Onsager's lower bound for Cm²⁺

The curium ion Cm²⁺ has 94 electrons and a fixed nucleus, with H = Σᵢ(−½∇ᵢ² − 96/rᵢ) + W (continuum, nonrelativistic, atomic units), where W sums 1/rᵢⱼ over 4371 pairs. Bound its lowest energy E by replacing W with a one-electron potential.

Bounds are rounded outwards (lower ones down, upper ones up). Gaps and percentages come from the printed numbers.

The Hartree–Fock determinant [Rn] 5f⁸ ⁷F gives E ≤ −28392. Its repulsion, 10554, is a spherical Hartree energy of 11017 less X = 463 for exchange and self-interaction. Dropping W leaves hydrogenic shells with 2, 8, 18, 32 and 34 electrons, so E ≥ −96²(2/2 + 8/8 + 18/18 + 32/32 + 34/50) ≥ −43131.

Smear each electron into a unit cloud ∝ exp(−|x − xᵢ|²/s²). By Newton's theorem two clouds repel by at most 1/rᵢⱼ, and the 94 clouds minus any screening charge σ have positive Coulomb energy, a square that we drop. If σ is a sum of Gaussians with charges q and radii a,

W ≥ Σᵢu(rᵢ) − D,  u(r) = Σq erf(r/√(a² + s²))/r − 1/(√(2π)s),  D = ΣΣqq′/√(π(a² + a′²)).

The electrons are now independent, so E is at least the sum of the 94 lowest levels of −½∇² − 96/r + u, less D. One Gaussian, with q = 70.5, a = 0.21 and s = 0.057, makes u = 70.5 erf(r/√0.047349)/r − 1/(0.057√(2π)) and D = 70.5²/(0.21√(2π)) ≤ 9442.11. Sturm counts bound the levels from below, per electron: 1s² −4250.26, 2s² −804.73, 2p⁶ −801.57, 3s² −204.60, 3p⁶ −198.84, 3d¹⁰ −186.60, 4s² −61.75, 4p⁶ −57.09, 4d¹⁰ −47.12, 5s² −33.69, 5p⁶ −31.84, 4f¹⁴ −31.00, 5d¹⁰ −28.19, 6s² −23.02, 5f¹⁴ −22.58, so E ≥ −20661.36 − 9442.11 ≥ −30104.

Mean radii run from 0.016 to 1.8, so let each electron take, at each r, the allowed s that makes u largest. Each row refits the parameters (the first four rows start from the later ones), and its gap is measured from −28392.

Gaussians in σ | total charge | allowed widths | E ≥ | gap | gap/X | seconds
1 | 70.5 | 0.057 | −30104 | 1712 | 3.70 | 0.7
5 | 93.8 | 0.044 | −29413 | 1021 | 2.21 | 1
5 | 93.7 | 0.026, 0.095 | −29042 | 650 | 1.40 | 1
6 | 93.8 | 0.02, 0.055, 0.17 | −28945 | 553 | 1.19 | 1
1 | 69.8 | all | −29795 | 1403 | 3.03 | 0.5
2 | 82.8 | all | −28988 | 596 | 1.29 | 0.7
3 | 90.9 | all | −28866 | 474 | 1.02 | 2
4 | 92.6 | all | −28845 | 453 | 0.978 | 2
5 | 94 | all | −28843 | 451 | 0.974 | 3
6 | 94 | all | −28841 | 449 | 0.970 | 3

Of the first row's gap, more Gaussians alone remove 40%, free widths alone 18%, and both 74%.

With the single width 0.044, (q, a) = (5.2, 0.051), (14.4, 0.095), (33.3, 0.24), (26.7, 0.62), (14.2, 1.5) gives D ≤ 10390.52 and, per electron, the lower bounds 1s² −4165.40, 2s² −748.36, 2p⁶ −737.68, 3s² −194.01, 3p⁶ −184.84, 3d¹⁰ −164.01, 4s² −55.66, 4p⁶ −50.90, 4d¹⁰ −40.99, 4f¹⁴ −26.35, 5s² −19.17, 5p⁶ −17.23, 5d¹⁰ −13.60, 6s² −10.63, 6p⁶ −10.10, 5f⁸ −9.47, so E ≥ −19021.62 − 10390.52 ≥ −29413.

The last row's (q, a) = (1.6, 0.015), (5, 0.04), (13.8, 0.096), (31.6, 0.24), (26.4, 0.58), (15.6, 1.3) gives D ≤ 10972.94 (the unrounded sum of self-energies near 68.1, 249, 791, 1660, 479, 74.7 and cross terms near 211, 256, 237, 82.1, 21.7, 749, 733, 256, 67.7, 1904, 699, 186, 1500, 421, 326). At a few radii, with one term for each Gaussian and the smeared electron's self-energy last, adding the terms as rounded:

r | best s | u(r) | screened charge 96 − ru
0.01 | 0.011 | 88 + 133 + 161 + 148 + 51 + 14 − 36 = 559 | 90.4
0.03 | 0.017 | 50 + 112 + 155 + 147 + 51 + 14 − 23 = 506 | 80.8
0.1 | 0.035 | 16.0 + 49.6 + 115.0 + 139.1 + 50.8 + 13.5 − 11.4 = 372.6 | 58.7
0.3 | 0.083 | 5.3 + 16.7 + 46.0 + 95.3 + 46.7 + 13.3 − 4.8 = 218.5 | 30.5
1 | 0.30 | 1.60 + 5.00 + 13.80 + 31.59 + 25.60 + 11.09 − 1.33 = 87.35 | 8.7
3 | 1.1 | 0.53 + 1.67 + 4.60 + 10.53 + 8.79 + 5.13 − 0.36 = 30.89 | 3.3

Its lowest levels, beside those of the bare nucleus:

subshell | electrons | −96²/2n² | level ≥ | running sum
1s | 2 | −4608 | −4064.28 | −8128.56
2s | 2 | −1152 | −716.52 | −9561.60
2p | 6 | −1152 | −696.18 | −13738.68
3s | 2 | −512 | −185.19 | −14109.06
3p | 6 | −512 | −174.74 | −15157.50
3d | 10 | −512 | −154.71 | −16704.60
4s | 2 | −288 | −48.89 | −16802.38
4p | 6 | −288 | −43.89 | −17065.72
4d | 10 | −288 | −34.40 | −17409.72
4f | 14 | −288 | −21.10 | −17705.12
5s | 2 | −184 | −11.41 | −17727.94
5p | 6 | −184 | −9.38 | −17784.22
5d | 10 | −184 | −5.75 | −17841.72
6s | 2 | −128 | −2.24 | −17846.20
6p | 6 | −128 | −1.64 | −17856.04
5f | 8 | −184 | −1.47 | −17867.80

So E ≥ −17867.80 − 10972.94 ≥ −28841, and the gap of 449 is 1.6% of the upper bound's size and 4.3% of the repulsion. Deleting each Gaussian in turn, without refitting, costs 74, 356, 1302, 2641, 704 and 97.

Evaluating each step in the determinant splits the gap (uncertified):

source | first row | last row
smearing | 676 | 194
square: clouds about their spherical mean | 378 | 250
square: that mean minus σ | 532 | 2
the rest: orbital relaxation, mesh and rounding | 126 | 3

The hole energy, u minus the potential of σ, stands in for exchange. Per electron:

orbital | ⟨r⟩ | s there | exchange | hole energy | ratio
1s | 0.016 | 0.012 | −33.9 | −51.5 | 1.5
2s | 0.066 | 0.027 | −14.2 | −24.7 | 1.7
2p | 0.055 | 0.024 | −14.2 | −27.4 | 1.9
3s | 0.16 | 0.050 | −7.39 | −13.4 | 1.8
3p | 0.15 | 0.048 | −7.26 | −14.1 | 1.9
3d | 0.13 | 0.043 | −7.12 | −14.9 | 2.1
4s | 0.34 | 0.093 | −4.02 | −7.30 | 1.8
4p | 0.34 | 0.093 | −3.87 | −7.42 | 1.9
4d | 0.34 | 0.093 | −3.60 | −7.45 | 2.1
4f | 0.32 | 0.088 | −3.20 | −7.39 | 2.3
5s | 0.71 | 0.20 | −1.88 | −3.58 | 1.9
5p | 0.73 | 0.21 | −1.73 | −3.47 | 2.0
5d | 0.81 | 0.23 | −1.40 | −3.13 | 2.2
5f | 1.1 | 0.33 | −0.935 | −2.24 | 2.4
6s | 1.6 | 0.52 | −0.622 | −1.35 | 2.2
6p | 1.8 | 0.60 | −0.487 | −1.18 | 2.4

Summed over the determinant's electrons, hole energies overshoot exchange by 35, 100, 131, 125, 42 and 5.6 in shells n = 1, 2, 3, 4, 5 and 6. The gap is 381 times the 5f orbital's binding energy, 1.18, far too coarse for ionization energies.